Four particles on a line with contact forces, of masses 1, 1, 1 and 1

In the 1D continuum (ħ = 1), four particles with masses 1, 1, 1 and 1 have
H = p₁²/2 + p₂²/2 + p₃²/2 + p₄²/2 − δ(x₁₂) − 4δ(x₁₃) − 4δ(x₁₄) − 4δ(x₂₃) − 4δ(x₂₄) + δ(x₃₄).
E is the bottom of the spectrum at zero total momentum, with no exchange symmetry imposed. Here xᵢⱼ = xᵢ − xⱼ.

Final and intermediate bounds are rounded outwards (lower ones down, upper ones up). Percentage gaps come from the printed bounds.

1. Pairs. If the momentum k is conjugate to a separation x, the lowest level of ak² − gδ(x) is −g²/(4a). A sum of such terms is at least the sum of their minima, and repulsions can be dropped. If each particle splits its kinetic energy equally among its attractive pairs, they get a = 1/3, 5/12, 5/12, 5/12, 5/12, and E ≥ −(1/(1/3) + 4·16/(5/12))/4 = −39.15.

2. Local energy. The kinks of ψ = exp(−(1/2)(|x₁₂| + 4|x₁₃| + 4|x₁₄| + 4|x₂₃| + 4|x₂₄| − |x₃₄|)) cancel every δ. With the particles in a given order, ψ decays along each gap at a rate that sums the coefficients across it. Let Q = Σ (change of rate at a particle)²/(its mass). With rates in units of 1/2, Hψ/ψ = −(1/8)Q. Up to symmetry, with relative multiplicities marked ×, the orders are
1234 (×2): rates 9, 16, 7; Q = 9² + 7² + 9² + 7² = 260
1324 (×2): rates 9, 8, 7; Q = 9² + 1² + 1² + 7² = 132
1342: rates 9, 8, 9; Q = 9² + 1² + 1² + 9² = 164
3124: rates 7, 8, 7; Q = 7² + 1² + 1² + 7² = 100
By Barta's inequality the worst order, 1234, gives E ≥ −(1/8)·260 = −32.5.

3. The same ψ as a trial state. An order's weight is its relative multiplicity (1 unless marked) over the product of its rates:
Σ weights = 2/1008 + 2/504 + 1/648 + 1/392 = 319/31752 ≤ 0.010047,
Σ weights·Q = 520/1008 + 264/504 + 164/648 + 100/392 ≥ 1.5478,
so E ≤ −(1/8)·1.5478/0.010047 ≤ −19.25.

Result: −32.5 ≤ E ≤ −19.25. Relative to the trial state's total binding, 19.25, the gaps are 103% (equal shares) and 68.8% (local energy). Orders equivalent to 1234 hold 19.7% of ψ², and those equivalent to 1324, with the largest weight, hold 39.5%.

The same argument bounds each pair of fragments. Their largest Q (0 for one without attraction) add up to one of these values, each shown for one split:
234 and 1: 8² + 5² + 3² = 98
34 and 12: 1² + 1² = 2
24 and 13: 4² + 4² + 4² + 4² = 64
So the break-up threshold is at least −(1/8)·98 = −12.25, and the cluster is bound by at least 7.

Second case. Four particles with masses 1, 1, 1 and 1 have
H = p₁²/2 + p₂²/2 + p₃²/2 + p₄²/2 − δ(x₁₂) − 2δ(x₁₃) − 2δ(x₁₄) − 2δ(x₂₃) − 2δ(x₂₄) − 6δ(x₃₄).

1. Pairs. If each particle splits its kinetic energy equally among its pairs, they get a = 1/3, 1/3, 1/3, 1/3, 1/3, 1/3, and E ≥ −(1/(1/3) + 4·4/(1/3) + 36/(1/3))/4 = −39.75.

2. Local energy. The kinks of ψ = exp(−(1/2)(|x₁₂| + 2|x₁₃| + 2|x₁₄| + 2|x₂₃| + 2|x₂₄| + 6|x₃₄|)) cancel every δ. With rates in units of 1/2, Hψ/ψ = −(1/8)Q. Up to symmetry, with relative multiplicities marked ×, the orders are
1234 (×2): rates 5, 8, 10; Q = 5² + 3² + 2² + 10² = 138
1324 (×2): rates 5, 11, 10; Q = 5² + 6² + 1² + 10² = 162
1342: rates 5, 11, 5; Q = 5² + 6² + 6² + 5² = 122
3124: rates 10, 11, 10; Q = 10² + 1² + 1² + 10² = 202
By Barta's inequality the worst order, 3124, gives E ≥ −(1/8)·202 = −25.25.

3. The same ψ as a trial state.
Σ weights = 2/400 + 2/550 + 1/275 + 1/1100 = 29/2200 ≤ 0.013182,
Σ weights·Q = 276/400 + 324/550 + 122/275 + 202/1100 = 2097/1100 ≥ 1.9063,
so E ≤ −(1/8)·1.9063/0.013182 ≤ −18.07.

Result: −25.25 ≤ E ≤ −18.07. Relative to the trial state's total binding, 18.07, the gaps are 120% (equal shares) and 39.7% (local energy). Orders equivalent to 3124 hold 6.9% of ψ², and those equivalent to 1234, with the largest weight, hold 37.9%.

The same argument bounds each pair of fragments. Their largest Q add up to one of these values, each shown for one split:
234 and 1: 8² + 8² = 128
124 and 3: 3² + 1² + 4² = 26
34 and 12: 6² + 6² + 1² + 1² = 74
24 and 13: 2² + 2² + 2² + 2² = 16
So the break-up threshold is at least −(1/8)·128 = −16, and the cluster is bound by at least 2.07.

Third case. Four particles with masses 1, 1, 1 and 1 have
H = p₁²/2 + p₂²/2 + p₃²/2 + p₄²/2 − δ(x₁₂) − δ(x₁₃) − δ(x₁₄) − δ(x₂₃) − δ(x₂₄).

1. Pairs. If each particle splits its kinetic energy equally among its attractive pairs, they get a = 1/3, 5/12, 5/12, 5/12, 5/12, and E ≥ −(1/(1/3) + 4/(5/12))/4 = −3.15.

2. Local energy. The kinks of ψ = exp(−(1/2)(|x₁₂| + |x₁₃| + |x₁₄| + |x₂₃| + |x₂₄|)) cancel every δ. With rates in units of 1/2, Hψ/ψ = −(1/8)Q. Up to symmetry, with relative multiplicities marked ×, the orders are
1234 (×2): rates 3, 4, 2; Q = 3² + 1² + 2² + 2² = 18
1324 (×2): rates 3, 3, 2; Q = 3² + 1² + 2² = 14
1342: rates 3, 3, 3; Q = 3² + 3² = 18
3124: rates 2, 3, 2; Q = 2² + 1² + 1² + 2² = 10
By Barta's inequality a worst order, 1234, gives E ≥ −(1/8)·18 = −2.25.

3. The same ψ as a trial state.
Σ weights = 2/24 + 2/18 + 1/27 + 1/12 = 17/54 ≤ 0.31482,
Σ weights·Q = 36/24 + 28/18 + 18/27 + 10/12 = 41/9 ≥ 4.5555,
so E ≤ −(1/8)·4.5555/0.31482 ≤ −1.808.

Result: −2.25 ≤ E ≤ −1.808. Relative to the trial state's total binding, 1.808, the gaps are 74.2% (equal shares) and 24.4% (local energy). Orders equivalent to 1234 hold 26.5% of ψ², and those equivalent to 1324, with the largest weight, hold 35.3%.

The same argument bounds each pair of fragments. Their largest Q add up to one of these values, each shown for one split:
234 and 1: 2² + 1² + 1² = 6
124 and 3: 2² + 2² = 8
34 and 12: 1² + 1² = 2
24 and 13: 1² + 1² + 1² + 1² = 4
So the break-up threshold is at least −(1/8)·8 = −1, and the cluster is bound by at least 0.808.